Local energies of the compass chain in a field

Each cell n ∈ ℤ has two spins ½, with Pauli matrices (Xₙ, Yₙ, Zₙ) and (X′ₙ, Y′ₙ, Z′ₙ), and

H = Σₙ [−ZₙZ′ₙ − 0.75 X′ₙXₙ₊₁ − Xₙ − X′ₙ].

Bound the ground-state energy per cell, e, by Barta's inequality with Jastrow functions.

Bounds are rounded outwards (lower ones down, upper ones and ⟨H⟩ up). Gaps come from the printed bounds.

No off-diagonal element in the z basis is positive. The ground state is then nonnegative, so for any ψ > 0, e is an average of the local energy Hψ/ψ per cell over configurations, and at least its minimum. A pattern lists the sites in the order 1, 1′, 2, … and repeats.

For ψ = 1 the local energy is −3.75 on ↑↑, −1.75 on ↑↓, −2.75 on ↑↑↑↓ and −37/12 on ↑↑↑↑↑↓, and a search of all patterns finds nothing lower than −3.75.

For ψ = Πₙ u^((1/2) ZₙZ′ₙ), lowering Z′ₙ and lowering Zₙ₊₁ multiplies ψ by u^(−Zₙ − Z′ₙ₊₁); lowering Z′ₙ and raising Zₙ₊₁, by u^(−Zₙ + Z′ₙ₊₁); lowering Zₙ, by u^(−Z′ₙ); lowering Z′ₙ, by u^(−Zₙ) (with the values before the move).

pattern | local energy | at u = 4/3
↑↑ | −1 − 0.75u⁻² − 2u⁻¹ | −2.9219
↑↓ | 1 − 2u − 0.75u² | −3.0000
↑↑↑↓ | −0.75 − u⁻¹ − u | −2.8333
↑↑↑↑↑↓ | −5/6 − 0.25u⁻² − (4/3)u⁻¹ − (2/3)u | −2.8628
↑↑↑↓↑↓ | −1/6 − (2/3)u⁻¹ − (4/3)u − 0.25u² | −2.8889

Each piece of the local energy depends on at most four consecutive spins, so a configuration is a path through overlapping words, and the lowest is a cycle. The table shows a few, including the lowest from a search of them all, the pattern ↑↓, so e ≥ −3.

A matrix-product state of bond dimension 4 gives e ≤ −2.891500. Each row below optimizes one factor for every product of z components of its type and of even degree. Distances count places in the order above. The factors printed above were simplified, so a row of the same type can do better. A gap is the distance to −2.891500 as a fraction of |e| ≈ 2.891500.

products | factors | e ≥ | gap | some lowest patterns | ⟨H⟩ in ψ | time
pairs, distance ≤ 1 | 2 | −2.946 | 1.9% | ↑↑, ↑↓, ↑↑↓↓ | −2.89106 | 0.01 s
pairs, distance ≤ 2 | 4 | −2.946 | 1.9% | ↑↑, ↑↓, ↑↑↓↓ | −2.89106 | 0.01 s
pairs, distance ≤ 3 | 6 | −2.946 | 1.9% | ↑↑, ↑↓, ↑↑↓↓ | −2.89106 | 0.01 s
pairs, distance ≤ 4 | 8 | −2.946 | 1.9% | ↑↑, ↑↓, ↑↑↓↓ | −2.89106 | 0.02 s
pairs, distance ≤ 5 | 10 | −2.946 | 1.9% | ↑↑, ↑↓, ↑↑↓↓ | −2.89106 | 0.08 s
pairs, distance ≤ 6 | 12 | −2.946 | 1.9% | ↑↑, ↑↓, ↑↑↓↓ | not computed | 0.4 s
degree ≤ 4, distance ≤ 3 | 8 | −2.8951 | 0.12% | ↑↑, ↑↑↑↓, ↑↑↓↓ | −2.89149 | 0.03 s
degree ≤ 4, distance ≤ 4 | 16 | −2.8951 | 0.12% | ↑↑, ↑↑↑↓, ↑↑↓↓ | −2.89149 | 0.04 s

So local energies and that state give −2.8951 ≤ e ≤ −2.891500. The lower bound comes from the optimized factors of the row “degree ≤ 4, distance ≤ 3”, by a separate certificate that is not printed. For comparison, locally translation-invariant density matrices on seven spins give e ≥ −2.891501 (0.3 s). Altogether, with those density matrices, −2.891501 ≤ e ≤ −2.891500.